The ground-state spin of Mn₇ as a pair of butterflies sharing a wing tip

Sites 1, 2, 3, 5, 6 are Mn²⁺ (s = 5/2); sites 4, 7 are Mn³⁺ (s = 2). H = Σ J Sᵢ·Sⱼ over 10 bonds (model values, cm⁻¹):
J = 10 on 1–4, 2–4, 4–5, 4–6, 5–7, 6–7
J = 6 on 1–3, 2–3
J = 4 on 1–2, 5–6
Without diagonalizing, which total spin from 1/2 to 33/2 has the least energy E(S)? M is the total Sᶻ.

Bounds are rounded outwards (lower ones down, upper ones up). Differences and the percentage come from the printed bounds.

Lieb–Mattis fails on the loop 1–2–3–1, with its 3 antiferromagnetic bonds. A best collinear state turns 3, 4, 7 down and frustrates 1–2, 5–6, for an energy −425 + 2×50 = −325 and |M| = 7/2.

S(A) sums the spins on the sites A, and a ⊗ b → c gives the sizes of two spins and of their sum. In a coupled state Sᵢ acts as gᵢS(A) (projection theorem), with g = 1 at first. Joining A to B adds the energy K times the product S(A)·S(B), where K = Σ J gᵢgⱼ over the bonds between them:
  Align S(1,2) to 5: g = 1/2, inner bonds 4×6.25 = 25.
  Align S(3,4) to 9/2: g = 4/9 for s = 2 and 5/9 for s = 5/2.
  Align S(5,6) to 5: g = 1/2, inner bonds 4×6.25 = 25.
  S(5,6) with S₇, 5 ⊗ 2 → 3: product (12 − 30 − 6)/2 = −12, K = 2×10×(1/2) = 10, energy −120; g scales by (30 − 12)/12 = 3/2 and −1/2.
  S(1,2) with S(5,6,7), 5 ⊗ 3 → 8: product (72 − 30 − 12)/2 = 15, K = 0, energy 0; g scales by (30 + 15)/72 = 5/8 and 3/8.
  S(1,2,5,6,7) with S(3,4), 8 ⊗ 9/2 → 7/2: product (15.75 − 72 − 24.75)/2 = −40.5, K = 2×6×(5/16)×(5/9) + 2×10×(5/16)×(4/9) + 2×10×(9/32)×(4/9) = 265/36, energy −298.125.
So min E ≤ 2×25 − 120 − 298.125 = −368.125, with S = 7/2. A matrix-product state certifies E(7/2) ≤ −373.65. Any sector with a lower bound above that is out.

Split H − 23.5M into solvable pieces, whose minima add up to a lower bound. M′ is a piece's own M:
  S₁·S₃ − 3M′ is least at 5/2 ⊗ 5/2 → 2: −5.75 − 3×2 = −11.75; likewise S₂·S₃
  6 S₄·S(1,2,5,6) is least at 2 ⊗ 10 → 8: 6×(−22) = −132
  2 S₇·S(5,6) is least at 2 ⊗ 5 → 3: 2×(−12) = −24
  1.25 S(1,2,3)² − 8.75M′ is least at spin 5/2: 1.25×8.75 − 8.75×(5/2) = −10.9375
  0.75 S(1,2,4)² − 3M′ is least at spin 1: 0.75×2 − 3×1 = −1.5
  2 S(5,6,7)² − 11.75M′ is least at spin 2: 2×6 − 11.75×2 = −11.5
  2.5 S(1,2)·S(3,4) − 8.75M′ is least at 5 ⊗ 9/2 → 5/2: 2.5×(−23) − 8.75×(5/2) = −79.375
  4 S(4,7)·S(5,6) − 11.75M′ is least at 4 ⊗ 5 → 2: 4×(−22) − 11.75×2 = −111.5
Bonds in several pieces get their full J: 2.5 + 1.5 = 4 on 1–2; 2×2.5 + 1 = 6 on 1–3; 6 + 2.5 + 1.5 = 10 on 1–4; 6 + 4 = 10 on 4–5; 2×4 + 2 = 10 on 5–7 (and bonds equivalent by symmetry). The pieces' fields total 2×8.75 + 2×3 = 23.5 on 1, 2, 3; 11.75 + 8.75 + 3 = 23.5 on 4; 2×11.75 = 23.5 on 5, 6, 7. Subtract the squares' s(s+1) terms, 97.4375. The sum is −2×11.75 − 132 − 24 − 10.9375 − 1.5 − 11.5 − 79.375 − 111.5 − 97.4375 = −491.75, so at M = S, E(S) ≥ −491.75 + 23.5S. That reaches −373.65 at S ≈ 5.03, and excludes S ≥ 11/2.

A moment bound minimizes ⟨H⟩ requiring only ⟨O†O⟩ ≥ 0 for spin polynomials O of a given degree (at degree 3, scalars and vectors on connected sites), and that S² acts as S(S+1) in the moments used. Optimality adds two facts about a sector's lowest state: ⟨[H, Sᵢ·Sⱼ×Sₖ]⟩ = 0, and ⟨[O, [H, O]]⟩ ≥ 0 for O = Σ c Sᵢ·Sⱼ. Certified bounds on E(S) (costs are for S = 7/2), with a dash where one wasn't run:
S | multiplets | degree 1 (12 moments, <0.1 s) ≥ | degree 2 (111, <0.1 s) ≥ | + optimality (111, 0.2 s) ≥ | + degree 3 (344, 0.4 s) ≥ | trial ≤
1/2 | 835 | −394.67 | −318.37 | – | – | –
3/2 | 1560 | −423.68 | −339.42 | – | – | –
5/2 | 2085 | −448.78 | −358.33 | −358.27 | −358.13 | −358.12
7/2 | 2360 | −469.63 | −373.82 | −373.77 | −373.67 | −373.65
9/2 | 2385 | −451.35 | −355.89 | −355.72 | −355.15 | −355.07
11/2 | 2200 | −428.20 | −332.75 | – | – | –
The spins not listed are already excluded.

Degree 1 removes none; degree 2 removes S = 1/2, 3/2, 5/2 and 9/2. E(7/2) is enclosed to 0.02 cm⁻¹ (0.0054% of 373.65). So the ground state has S = 7/2, as the collinear state suggests. The lowest level of another spin lies between −358.13 + 373.65 = 15.52 and −358.12 + 373.67 = 15.55 cm⁻¹ higher.

Uncertified mean ⟨Sᶻᵢ⟩ at M = S = 7/2 in the last relaxation (trial state in brackets): 2.10 (2.10) on {1,2}, −1.88 (−1.88) on {3}, −1.56 (−1.56) on {4}, 2.11 (2.11) on {5,6}, −1.48 (−1.48) on {7}.